How much do the electrons of Lr³⁺ repel?

The lawrencium ion Lr³⁺ has 100 electrons and a fixed nucleus, with H = Σᵢ(−½∇ᵢ² − 103/rᵢ) + W (continuum, nonrelativistic, atomic units), where W sums 1/rᵢⱼ over 4950 pairs. Bound ⟨W⟩ and ⟨Σ1/rᵢ⟩ in an exact ground state, of energy E.

Bounds are rounded outwards (lower ones down, upper ones up). The gap and percentages come from the printed numbers.

The Hartree–Fock determinant [Rn] 5f¹⁴ ¹S gives E ≤ −33556. So for any number t, a lower bound L on H + tW gives, in the ground state, t⟨W⟩ ≥ L − E ≥ L + 33556. Smearing the 100 electrons to Gaussians of width s lowers their repulsion, and their difference from a screening charge (charges q shaped like exp(−r²/a²)) has a positive Coulomb energy. Dropping that square gives Onsager's inequality W ≥ Σᵢu(rᵢ) − D, with u(r) = maxₛ[Σq erf(r/√(a² + s²))/r − 1/(√(2π)s)] and D = ΣΣqq′/√(π(a² + a′²)). That leaves independent electrons, whose lowest levels we add up. At t = 0, (q, a) = (3.7, 0.02), (14.8, 0.074), (37.9, 0.22), (42.1, 0.72) gives D ≤ 12896.81 (the unrounded sum of self-energies near 273, 1181, 2605, 982 and cross terms near 806, 716, 244, 2727, 971, 2391). At a few radii, with one term for each Gaussian and the smeared electron's self-energy last, adding the terms as rounded:

r | best s | u(r) | screened charge 103 − ru
0.01 | 0.011 | 172 + 222 + 194 + 66 − 36 = 618 | 96.8
0.03 | 0.016 | 111 + 210 + 193 + 66 − 25 = 555 | 86.4
0.1 | 0.034 | 37.0 + 135.8 + 179.9 + 65.5 − 11.7 = 406.5 | 62.4
0.3 | 0.081 | 12.3 + 49.3 + 117.4 + 62.0 − 4.9 = 236.1 | 32.2
1 | 0.27 | 3.70 + 14.80 + 37.90 + 39.33 − 1.48 = 94.25 | 8.8
3 | 1.2 | 1.23 + 4.93 + 12.63 + 14.00 − 0.33 = 32.46 | 5.6

Lower bounds on the filled levels of −½∇² − 103/r + u are 1s² −4702.08, 2s² −841.13, 2p⁶ −819.01, 3s² −222.69, 3p⁶ −211.09, 3d¹⁰ −188.91, 4s² −61.23, 4p⁶ −55.55, 4d¹⁰ −44.77, 4f¹⁴ −29.59, 5s² −14.98, 5p⁶ −12.56, 5d¹⁰ −8.19, 6s² −3.38, 5f¹⁴ −2.81, 6p⁶ −2.71, so E ≥ −21168.80 − 12896.81 ≥ −34066. That gap, 510 or 1.5% of the upper bound's size, gets divided by t, so t can't be small, while a large t distorts the atom.

The ground state's kinetic energy is |E| (virial theorem), so rescaling it gives the sharper 2|E| − t⟨W⟩ ≤ 2√(|E||L|). As |E| − √(|E||L|) grows with |E| here, 33556 may stand for |E|. The table shows both versions.

t | L | ⟨W⟩, plain | ⟨W⟩, rescaled
−1 | −50924 | ≤ 17368 | ≤ 15564
−0.7 | −44961 | ≤ 16293 | ≤ 15104
−0.5 | −41391 | ≤ 15670 | ≤ 14849
−0.3 | −38163 | ≤ 15357 | ≤ 14863
−0.2 | −36696 | ≤ 15700 | ≤ 15349
−0.15 | −36005 | ≤ 16327 | ≤ 16040
−0.07 | −34945 | ≤ 19843 | ≤ 19642
0.07 | −33242 | ≥ 4485 | ≥ 4496
0.15 | −32385 | ≥ 7806 | ≥ 7875
0.2 | −31888 | ≥ 8340 | ≥ 8446
0.3 | −30964 | ≥ 8640 | ≥ 8813
0.5 | −29376 | ≥ 8360 | ≥ 8637
0.7 | −28118 | ≥ 7768 | ≥ 8111

At t = −0.5, with u and D multiplied by 0.5, (q, a) = (2.3, 0.016), (9.7, 0.051), (29.9, 0.14), (57.8, 0.35) gives 0.5D ≤ 8915.76 (the unrounded sum of self-energies near 66.0, 368, 1274, 1904 and cross terms near 235, 275, 214, 1098, 894, 2587) and, per electron, the lower bounds 1s² −4952.46, 2s² −1036.84, 2p⁶ −1024.55, 3s² −366.59, 3p⁶ −359.51, 3d¹⁰ −345.99, 4s² −165.13, 4p⁶ −161.07, 4d¹⁰ −153.30, 4f¹⁴ −142.34, 5s² −89.72, 5p⁶ −87.46, 5d¹⁰ −83.15, 5f¹⁴ −77.19, 5g⁸ −70.01, so H + tW ≥ −32474.92 − 8915.76 ≥ −41391. Hence ⟨W⟩ ≤ 2(33556 − √(33556 × 41391))/(−0.5) ≤ 14849.

At t = 0.3, with u and D multiplied by 1.3, (q, a) = (4.1, 0.022), (16.3, 0.082), (37, 0.27), (23, 0.9) gives 1.3D ≤ 12213.19 (the unrounded sum of self-energies near 396, 1680, 2630, 305 and cross terms near 1155, 821, 154, 3135, 609, 1329) and, per electron, the lower bounds 1s² −4611.92, 2s² −776.91, 2p⁶ −749.78, 3s² −184.06, 3p⁶ −170.63, 3d¹⁰ −144.91, 4s² −39.22, 4p⁶ −33.29, 4d¹⁰ −22.21, 4f¹⁴ −7.23, 5s² −5.25, 5p⁶ −3.26, 5d¹⁰ −0.08, 22 at the edge of the continuum −0.01, so H + tW ≥ −18749.92 − 12213.19 ≥ −30964. Hence ⟨W⟩ ≥ 2(33556 − √(33556 × 30964))/0.3 ≥ 8813.

So 8813 ≤ ⟨W⟩ ≤ 14849, around the determinant's 12459. The width is 48% of that value and 12 times the energy gap, and rescaling removed 10% of the plain interval. The virial theorem also gives 103⟨Σ1/rᵢ⟩ = ⟨W⟩ + 2|E|, so ⟨Σ1/rᵢ⟩ is between (8813 + 67112)/103 ≥ 737 and (14849 + 68132)/103 ≤ 806. The determinant has 2 × 102.4 + 2 × 24.4 + 6 × 24.5 + 2 × 9.7 + 6 × 9.7 + 10 × 9.7 + 2 × 4.5 + 6 × 4.4 + 10 × 4.3 + 14 × 4.1 + 2 × 2.2 + 6 × 2.1 + 10 × 1.9 + 14 × 1.4 + 2 × 0.9 + 6 × 0.8 ≈ 773, subshell by subshell. The ratio of repulsion to nuclear attraction, ⟨W⟩/(⟨W⟩ + 2|E|), lies between 0.114 and 0.182.